Spin-1 Ising chain, with J₁, J₂, K₁, L, D and h

An infinite chain has spins S = 0 or ±1. The energy is the sum over i of w = J₁Sᵢ₋₁Sᵢ + J₂Sᵢ₋₂Sᵢ + K₁Sᵢ₋₁²Sᵢ² + LSᵢ₋₂Sᵢ₋₁²Sᵢ + DSᵢ² − hSᵢ. Bound the least energy per site, E₀, over all sequences, for (J₁, J₂, K₁, L, D, h) = (1, 3, 2, −1, 1, 7), (2, 2, −1, 1, 1, 4) and (2, 4, 3, 3, −1, 11).

A sequence is a walk v → v′ on 9 states, the last two symbols, and w(x) is the cost of appending x. For any function u, u(v′) − u(v) telescopes, so E₀ ≥ min [w + u(v′) − u(v)] over all steps. Any cycle's mean cost is an upper bound, and the best u reaches the minimum mean cycle.

For (1, 3, 2, −1, 1, 7), no step is cheaper than appending + to −0, so E₀ ≥ −3 + 1 − 7 = −9. Let fₖ(v) = min [w + fₖ₋₁(v′)], with f₀ = 0, be the least cost of k steps from v.

v | w(+) | w(0) | w(−) | f₁ | f₂ | f₃ | f₄
++ | −1 | 0 | 7 | −1 | −3 | −6 | −9
+0 | −3 | 0 | 5 | −3 | −6 | −9 | −10
+− | −3 | 0 | 9 | −3 | −9 | −12 | −13
0+ | −3 | 0 | 9 | −3 | −4 | −6 | −9
00 | −6 | 0 | 8 | −6 | −9 | −10 | −12
0− | −5 | 0 | 11 | −5 | −10 | −12 | −13
−+ | −5 | 0 | 11 | −5 | −6 | −8 | −11
−0 | −9 | 0 | 11 | −9 | −12 | −13 | −15
−− | −7 | 0 | 13 | −7 | −12 | −13 | −15

Cutting the walk into free pieces of k steps gives E₀ ≥ min fₖ/k = −9, −6, −13/3, −15/4. Karp's algorithm finds the cycle (++00), which gives E₀ ≤ −9/4, leaving gaps of 44%, 25%, 14%, 9.8%. Gaps are relative to the full range of the energy per site, from the minimum to the maximum mean cycle, 61/4. Take u = min [fₖ + (9/4)k] over k = 0 to 4. Then no excess Δ = w + u(v′) − u(v) + 9/4 is negative:

v | u | Δ(+) | Δ(0) | Δ(−)
++ | 0 | 5/4 | 0 | 4
+0 | −9/4 | 3/4 | 0 | 4
+− | −21/4 | 7/4 | 0 | 9
0+ | −3/4 | 0 | 3/4 | 27/4
00 | −9/2 | 0 | 9/4 | 37/4
0− | −11/2 | 0 | 1/4 | 45/4
−+ | −11/4 | 0 | 11/4 | 43/4
−0 | −15/2 | 0 | 21/4 | 61/4
−− | −15/2 | 0 | 9/4 | 61/4

Δ vanishes along 00 → 0+ → ++ → +0 → 00, which repeats (++00), so E₀ = (J₁ + K₁ + 2D − 2h)/4 = −9/4. No other cycle ties. A cheapest fault, …(++00) +00 (++00)…, pays 3/4 on 0+ → +0. Now vary h ≥ 0 alone. As E₀ is concave, certificates at the crossings and limits (not shown) prove the whole table.

a ground state | E₀ | range
(+0−0) | −1 | 0 ≤ h ≤ 4
(+00) | (1 − h)/3 | 4 ≤ h ≤ 11/2
(++00) | (5 − 2h)/4 | 11/2 ≤ h ≤ 17/2
(++0) | (8 − 2h)/3 | 17/2 ≤ h ≤ 10
(+) | 6 − h | h ≥ 10

For (2, 2, −1, 1, 1, 4), no step is cheaper than appending + to −−, so E₀ ≥ −2 − 2 − 1 − 1 + 1 − 4 = −9.

v | w(+) | w(0) | w(−) | f₁ | f₂ | f₃ | f₄
++ | 1 | 0 | −1 | −1 | −4 | −9 | −12
+0 | −1 | 0 | 3 | −1 | −3 | −8 | −9
+− | −3 | 0 | 3 | −3 | −8 | −11 | −12
0+ | −2 | 0 | 2 | −2 | −3 | −6 | −11
00 | −3 | 0 | 5 | −3 | −5 | −6 | −9
0− | −6 | 0 | 6 | −6 | −11 | −12 | −15
−+ | −5 | 0 | 5 | −5 | −6 | −9 | −14
−0 | −5 | 0 | 7 | −5 | −7 | −8 | −11
−− | −9 | 0 | 9 | −9 | −14 | −15 | −18

So E₀ ≥ min fₖ/k = −9, −7, −5, −9/2. Karp's algorithm finds the cycle (++−), which gives E₀ ≤ −3, leaving gaps of 50%, 33%, 17%, 13%. Gaps are relative to the full range, 12. Take u = min [fₖ + 3k] over k = 0 to 4. Then no excess Δ = w + u(v′) − u(v) + 3 is negative:

v | u | Δ(+) | Δ(0) | Δ(−)
++ | 0 | 4 | 3 | 0
+0 | 0 | 2 | 3 | 1
+− | −2 | 0 | 3 | 0
0+ | 0 | 1 | 3 | 3
00 | 0 | 0 | 3 | 3
0− | −5 | 0 | 6 | 6
−+ | −2 | 0 | 5 | 8
−0 | −2 | 0 | 5 | 7
−− | −8 | 0 | 9 | 12

Δ vanishes along +− → −+ → ++ → +−, which repeats (++−), so E₀ = (3K₁ + 3D − J₁ − J₂ − L − h)/3 = −3. Other cycles, such as (++−−), have no excess either. In all, 5 steps on 4 states lie on such cycles. The largest eigenvalue of their adjacency matrix is the root 1.2207 of x⁴ − x − 1, whose logarithm, 0.199, is the residual entropy per site. Now vary h ≥ 0 alone.

a ground state | E₀ | range
(++−−) | −3 | 0 ≤ h ≤ 4
(++−) | (−5 − h)/3 | 4 ≤ h ≤ 10
(+) | 5 − h | h ≥ 10

For (2, 4, 3, 3, −1, 11), no step is cheaper than appending + to −−, so E₀ ≥ −2 − 4 + 3 − 3 − 1 − 11 = −18.

v | w(+) | w(0) | w(−) | f₁ | f₂ | f₃ | f₄
++ | 0 | 0 | 4 | 0 | −8 | −15 | −20
+0 | −8 | 0 | 6 | −8 | −15 | −19 | −23
+− | −4 | 0 | 8 | −4 | −18 | −24 | −26
0+ | −7 | 0 | 11 | −7 | −8 | −15 | −22
00 | −12 | 0 | 10 | −12 | −19 | −20 | −27
0− | −11 | 0 | 15 | −11 | −25 | −25 | −33
−+ | −14 | 0 | 18 | −14 | −14 | −22 | −29
−0 | −16 | 0 | 14 | −16 | −23 | −24 | −31
−− | −18 | 0 | 22 | −18 | −32 | −32 | −40

So E₀ ≥ min fₖ/k = −18, −16, −32/3, −10. Karp's algorithm finds the cycle (++0), which gives E₀ ≤ −5, leaving gaps of 48%, 41%, 21%, 19%. Gaps are relative to the full range, 27. Take u = min [fₖ + 5k] over k = 0 to 4. Then no excess Δ = w + u(v′) − u(v) + 5 is negative:

v | u | Δ(+) | Δ(0) | Δ(−)
++ | 0 | 5 | 0 | 0
+0 | −5 | 0 | 1 | 1
+− | −9 | 1 | 1 | 0
0+ | −2 | 0 | 2 | 9
00 | −9 | 0 | 5 | 9
0− | −15 | 0 | 7 | 13
−+ | −9 | 0 | 9 | 23
−0 | −13 | 0 | 9 | 17
−− | −22 | 0 | 14 | 27

Δ vanishes along +0 → 0+ → ++ → +0, which repeats (++0), so E₀ = (J₁ + J₂ + K₁ + 2D − 2h)/3 = −5. Other cycles, such as (++−−), have no excess either. In all, 7 steps on 6 states lie on such cycles. The largest eigenvalue of their adjacency matrix is the root 1.2207 of x⁴ − x − 1, whose logarithm, 0.199, is the residual entropy per site. Now vary D alone.

a ground state | E₀ | range
(++−−) | D − 4 | D ≤ −1
(++0) | (2D − 13)/3 | −1 ≤ D ≤ 1/2
(++00) | (2D − 17)/4 | 1/2 ≤ D ≤ 7/2
(+00) | (D − 11)/3 | 7/2 ≤ D ≤ 11
(0) | 0 | D ≥ 11